The saturation field of a Heisenberg magnet on an infinite decorated chain of three sites per cell

Site i has spin sᵢ and spin vector Sᵢ (ħ = 1). H is the sum of h over all shifts of the site numbers by multiples of 3. When −BΣᵢ Sᵢᶻ is added, the fully polarized state is a ground state exactly when B ≥ B*. Enclose B* for
  (a) h = 2S₁·S₃ + 2S₂·S₃ + S₂·S₄ + 2S₃·S₄ + 2S₃·S₅, with all spins 1
  (b) h = 4S₁·S₃ + S₂·S₃ + S₂·S₄ + 3S₃·S₄ + 3S₃·S₅, with all spins 1
  (c) h = S₁·S₃ + S₂·S₃ + S₂·S₄ + S₃·S₄ + S₃·S₅, with all spins 3/2
  (d) h = S₁·S₃ + S₂·S₃ + S₂·S₄ + S₃·S₄ + S₃·S₅, with all spins 1/2

Bounds are rounded outwards (lower ones down, upper ones up). Percentages come from the rounded numbers as printed.

(a) Put nᵢ = sᵢ − Sᵢᶻ ≥ 0 and let J be the couplings. Counted from the polarized state, the energy is Σ Jnᵢnⱼ + Σ (B − Σⱼ Jsⱼ)nᵢ plus the transverse exchange. With |A|² = A†A, that exchange is the cross part of W/2, where
  W = |2S₁⁺ + S₃⁺|² + (1/2)|2S₂⁺ + S₃⁺|² + (1/2)|S₃⁺ + 2S₄⁺|² + |S₃⁺ + 2S₅⁺|² + |S₂⁺ + S₃⁺ + S₄⁺|² + translates.
The rest of W is Σ κᵢSᵢ⁻Sᵢ⁺, and Sᵢ⁻Sᵢ⁺ = nᵢ(2sᵢ + 1 − nᵢ) ≤ 2sᵢnᵢ. Both W and Σ Jnᵢnⱼ are nonnegative and can be dropped. So no number of flips lowers the energy once B ≥ Σⱼ Jsⱼ + κᵢsᵢ at every site:
site | Σⱼ Jsⱼ | κᵢ | field
1 | 5 | 4 + 2 + 1 = 7 | 12
2 | 5 | 2 + 4 + 1 = 7 | 12
3 | 8 | 1 + 1/2 + 1/2 + 1 + 1 = 4 | 12
So B* ≤ 12.

One magnon, made by Σ uᵢSᵢ⁻, lowers the energy if B < Σ Jsᵢsⱼ(uᵢ − uⱼ)²/Σ sᵢuᵢ². With u = (−1, −1, 2) in every cell,
  B* ≥ [8·3²]/[2·1² + 2²] = 12. The bounds meet, so B* = 12.

(b) Now
  W = (4/19)|3S₁⁺ + 2S₃⁺|² + (13/57)|4S₁⁺ + 3S₃⁺|² + (1/6)|3S₃⁺ + 4S₄⁺|² + (5/19)|S₃⁺ + 3S₅⁺|² + (21/38)|S₃⁺ + 4S₅⁺|² + |S₂⁺ + S₃⁺ + S₄⁺|² + translates.
It is enough that B reach these fields:
site | Σⱼ Jsⱼ | κᵢ | field
1 | 8 | 36/19 + 208/57 + 8/3 + 1 = 175/19 | 327/19
2 | 5 | 45/19 + 168/19 + 1 = 232/19 | 327/19
3 | 11 | 16/19 + 39/19 + 3/2 + 5/19 + 21/38 + 1 = 118/19 | 327/19
So B* ≤ 327/19.

With u = (−3, −1, 4) in every cell,
  B* ≥ [7·7² + 4·5² + 2²]/[3² + 1² + 4²] = 447/26 ≥ 17.1923.

Hence 17.1923 ≤ B* ≤ 17.2106, a gap of 0.11% of the lower bound.

(c) Now
  W = (1/2)|2S₁⁺ + S₃⁺|² + (1/2)|S₃⁺ + 2S₅⁺|² + |S₂⁺ + S₃⁺ + S₄⁺|² + translates.
It is enough that B reach these fields:
site | Σⱼ Jsⱼ | κᵢ | field
1 | 9/2 | 2 + 1 = 3 | 9
2 | 9/2 | 2 + 1 = 3 | 9
3 | 6 | 1/2 + 1/2 + 1 = 2 | 9
So B* ≤ 9.

With u = (−1, −1, 2) in every cell,
  B* ≥ [9·3²]/[3·1² + (3/2)·2²] = 9. The bounds meet, so B* = 9.

(d) Now
  W = (1/2)|2S₁⁺ + S₃⁺|² + (1/2)|S₃⁺ + 2S₅⁺|² + |S₂⁺ + S₃⁺ + S₄⁺|² + translates.
It is enough that B reach these fields:
site | Σⱼ Jsⱼ | κᵢ | field
1 | 3/2 | 2 + 1 = 3 | 3
2 | 3/2 | 2 + 1 = 3 | 3
3 | 2 | 1/2 + 1/2 + 1 = 2 | 3
So B* ≤ 3.

With u = (−1, −1, 2) in every cell,
  B* ≥ [3²]/[1² + (1/2)·2²] = 3. The bounds meet, so B* = 3.